Weighted Anderson clusters for a spin-(½, 2, ½) Heisenberg strip with three sites, one triangle and three squares per cell

Each cell n ∈ ℤ has spins aₙ, bₙ and cₙ of lengths ½, 2 and ½ (ħ = 1), and

H = Σₙ [2 (aₙ·bₙ + aₙ·cₙ) + aₙ·aₙ₊₁ + bₙ·cₙ + cₙ·bₙ₊₁ + cₙ·aₙ₊₂].

Bound the ground-state energy per cell, e, by sharing each coupling among its copies in a finite cluster, equally and then optimally.

Gaps come from the printed, rounded bounds.

If the translates of K add up to H, then e is at least K's lowest level. All bounds are verified and rounded outwards. On the consecutive sites c₁, a₂, b₂, c₂, a₃ (written c₁…a₃), equal shares give

K = 2 (a₂·b₂ + a₂·c₂) + a₂·a₃ + b₂·c₂ + c₁·b₂ + c₁·a₃.

For total spin 1, with c₁ + a₂, c₁ + a₂ + b₂ and c₁ + a₂ + b₂ + c₂ of lengths (1, 1, ½), (1, 1, 3/2), (0, 2, 3/2) or (1, 2, 3/2), the matrix is [[−17/3, √2/6, 0, −√2/2], [√2/6, −43/12, −√6/4, 1/4], [0, −√6/4, −3/2, √6/4], [−√2/2, 1/4, √6/4, −13/4]]. The sectors of K begin at −5 for total spin 0 (1 multiplet), −5.910 for 1 (4), −4.538 for 2 (6), −1.568 for 3 (4) and 5 for 4 (1). The lowest is a root of 4λ⁴ + 56λ³ + 271λ² + 527λ + 329. So e ≥ −5.910.

On c₁…b₃, equal shares give

K = a₂·b₂ + a₃·b₃ + 2 a₂·c₂ + a₂·a₃ + b₂·c₂ + (1/2) (c₁·b₂ + c₂·b₃) + c₁·a₃.

The lowest sectors of K begin at −4.576 for total spin 0 (6 multiplets), −5.027 for 1 (14), −5.1712 for 2 (16) and −4.573 for 3 (15). So e ≥ −5.172.

The lowest multiplet has ⟨a₂·b₂⟩ = −1.34 and ⟨a₃·b₃⟩ = −1.41; ⟨c₁·b₂⟩ = −1.44 and ⟨c₂·b₃⟩ = −0.98. To first order, moving part of a positive coupling to a copy with a higher mean raises the level. Optimizing and rounding gives

K = 1.08 a₂·b₂ + 0.92 a₃·b₃ + 2 a₂·c₂ + a₂·a₃ + b₂·c₂ + 0.12 c₁·b₂ + 0.88 c₂·b₃ + c₁·a₃.

The lowest sectors of K begin at −4.538 for total spin 0, −4.813 for 1, −5.0651 for 2 and −5.059 for 3. So e ≥ −5.066. This cluster's −5.065 in the table below uses the shares before rounding.

Matrix-product states of bond dimension χ give e ≤ −4.590 (χ = 2), −4.883 (χ = 4), −4.909 (χ = 8) and −4.911 (χ = 16 to 48). For 8 of the 13 clusters tried, picked by their results, the table has the lower bound with equal shares, that level's total spin, and the bound with optimized shares. A gap is the distance to −4.911 as a fraction of |e| ≈ 4.911.

cluster | spins | states | equal shares | total spin | gap | optimized | gap | time
c₁…a₃ | 5 | 80 | −5.910 | 1 | 20% | −5.910 | 20% | 0.01 s
c₁…b₃ | 6 | 400 | −5.172 | 2 | 5.3% | −5.065 | 3.1% | 0.04 s
a₁…a₃ | 7 | 800 | −5.513 | 5/2 | 12% | −5.237 | 6.6% | 0.07 s
c₁…c₃ | 7 | 800 | −5.289 | 3/2 | 7.7% | −5.027 | 2.4% | 0.08 s
b₁…b₃ | 7 | 2000 | −5.481 | 2 | 12% | −5.056 | 3.0% | 0.2 s
a₁…b₃ | 8 | 4000 | −4.999 | 5/2 | 1.8% | −4.987 | 1.5% | 0.3 s
c₁…b₄ | 9 | 8000 | −5.046 | 3 | 2.7% | −4.949 | 0.77% | 0.6 s
c₁…c₄ | 10 | 16000 | −5.131 | 5/2 | 4.5% | −4.948 | 0.75% | 1 s

So −4.948 ≤ e ≤ −4.911. The lower bound comes from the row c₁…c₄, whose shares are listed below. On a₁…b₃ optimizing gains 0.012. With the rest kept equal, reweighting aₙ·bₙ and aₙ·cₙ alone recovers 51% of the unrounded gain; aₙ·aₙ₊₁, bₙ·cₙ and cₙ·bₙ₊₁ alone, 93% (separate gains need not add up).

On c₁…c₄, the rounded shares below, listed from left to right, prove e ≥ −4.948. At the optimum, some state of the lowest level gives all copies of a term one mean. The means are uncertified.

term | copies' means at equal shares | new shares | common mean at the optimum | trial state
aₙ·bₙ | −1.45, −1.38, −1.44 | 0.28, 1.18, 0.54 | −1.426 | −1.446
aₙ·cₙ | 0.06, 0.05, 0.23 | 0.46, 1.32, 0.22 | 0.071 | 0.090
aₙ·aₙ₊₁ | −0.09, −0.09 | 0.56, 0.44 | −0.068 | −0.031
bₙ·cₙ | −0.74, −0.75, −1.48 | 0.43, 0.53, 0.04 | −0.827 | −0.864
cₙ·bₙ₊₁ | −1.47, −1.31, −1.31 | 0.04, 0.55, 0.41 | −1.304 | −1.320
cₙ·aₙ₊₂ | −0.08, −0.05 | 0.4, 0.6 | −0.038 | 0.015

With coupling J on aₙ·aₙ₊₁, bₙ·cₙ, cₙ·bₙ₊₁ and cₙ·aₙ₊₂, the cluster c₁…b₃ has these rounded best shares. The upper bounds use χ ≤ 16.

J | equal-share bound | shares of aₙ·bₙ | cₙ·bₙ₊₁ | e ≥ | e ≤
0.25 | −3.861 | 1.75, 0.25 | 0, 0.25 | −3.723 | −3.636
0.5 | −4.073 | 1.5, 0.5 | 0.25, 0.25 | −3.985 | −3.879
1.5 | −6.503 | 1, 1 | 0.25, 1.25 | −6.295 | −6.029
2 | −7.894 | 0.9, 1.1 | 0.5, 1.5 | −7.640 | −7.171